7 repelling beads joined by 10 springs

Classical beads a to g move in three dimensions. Each of the springs ab, ae, bc, bd, be, bf, cd, de, df, dg has the energy r²/2, and each of the 21 pairs of beads adds 1/r, r being their distance. Springs can cross. Enclose the lowest energy E₀.

Bounds are rounded outwards (lower ones down, upper ones up), the best c down, and energies in other dimensions up. Gaps come from the printed bounds.

For any w > 0, 1/r ≥ m(w) − wr²/2 with m = (3/2)w^(1/3), and equality at w = 1/r³. Giving each pair a weight w leaves Σ m(w) plus a quadratic form in the positions, with the matrix Ω = L − L(w), where L is the springs' graph Laplacian and L(w) that of the weights. So Ω ⪰ 0 proves E₀ ≥ Σ m(w).

Equal weights. The degrees are 2, 5, 2, 5, 3, 2, 1, and det(λ − L) = λ(λ − 2)(λ⁵ − 18λ⁴ + 118λ³ − 342λ² + 426λ − 182). Its lowest nonzero root, 0.9177, must cover the eigenvalue 7w of L(w), so w = 0.1311 and E₀ ≥ 16.00.

Paths. There are 10, 10, 1 pairs at graph distances D = 1, 2, 3. Try w = c/D³. By Cauchy–Schwarz a pair's r² is at most D times the sum of r² along a shortest path, so it loads each spring there by c/D², shared equally among such paths. The loads, divided by c, are
dg: 1 + 4/4 + 1/9 = 2.1111
ab de: 1 + (5/2)/4 + (1/2)/9 = 1.6806
bc bf cd df: 1 + 2/4 = 1.5
bd: 1 + (3/2)/4 + (1/2)/9 = 1.4306
be: 1 + 1/4 = 1.25
ae: 1 + (1/2)/4 + (1/2)/9 = 1.1806
Loads up to 1 keep Ω ⪰ 0, so c ≈ 0.4737. The unrounded c gives m ≈ 1.1693, 0.5846, 0.3898 and E₀ ≥ 17.92. Testing Ω directly allows c = 0.5927, for 19.31.

Free weights. E is convex in the Gram matrix of the beads, so its minimum in 6 dimensions is easy to find, and its unrounded distances give the best w, here rounded down.
pairs | D | r | w | m
ab | 1 | 1.229 | 0.538 | 1.21998
ae | 1 | 1.058 | 0.843 | 1.41699
bc bf | 1 | 1.170 | 0.624 | 1.28180
bd | 1 | 1.053 | 0.855 | 1.42368
be | 1 | 1.017 | 0.951 | 1.47509
cd df | 1 | 1.176 | 0.614 | 1.27491
de | 1 | 1.287 | 0.469 | 1.16542
dg | 1 | 1.346 | 0.409 | 1.11344
ac af | 2 | 2.204 | 0.0933 | 0.68033
ad | 2 | 2.087 | 0.11 | 0.71871
bg | 2 | 2.399 | 0.0724 | 0.62518
ce ef | 2 | 1.839 | 0.16 | 0.81433
cf | 2 | 1.696 | 0.204 | 0.88301
cg fg | 2 | 2.176 | 0.0971 | 0.68944
eg | 2 | 2.348 | 0.0772 | 0.63870
ag | 3 | 3.326 | 0.0271 | 0.45055
Ω has the diagonal 0.295, 1.336, 0.208, 1.929, 0.34, 0.208, 0.22, and exact elimination finds only the positive pivots 0.295, 0.613, 0.09, 0.05, 0.002, 0.001. So E₀ ≥ 20.6123. Weights of 14 digits (<0.01 s) give 20.620952, and with the best of 150 descents in 3D,
20.620952 ≤ E₀ ≤ 20.620953.

Relative to the upper bound, the gap is 22% with equal weights, 13% with paths, 6.4% with the best c and under 0.0001% with free weights. The relaxed optimum spans 3 dimensions (numerically), with Σx² = 6.44, 2.01, 1.44 along its principal axes. The best energies found in 1D (25.9120) and in 2D (21.0379) obey the same bound.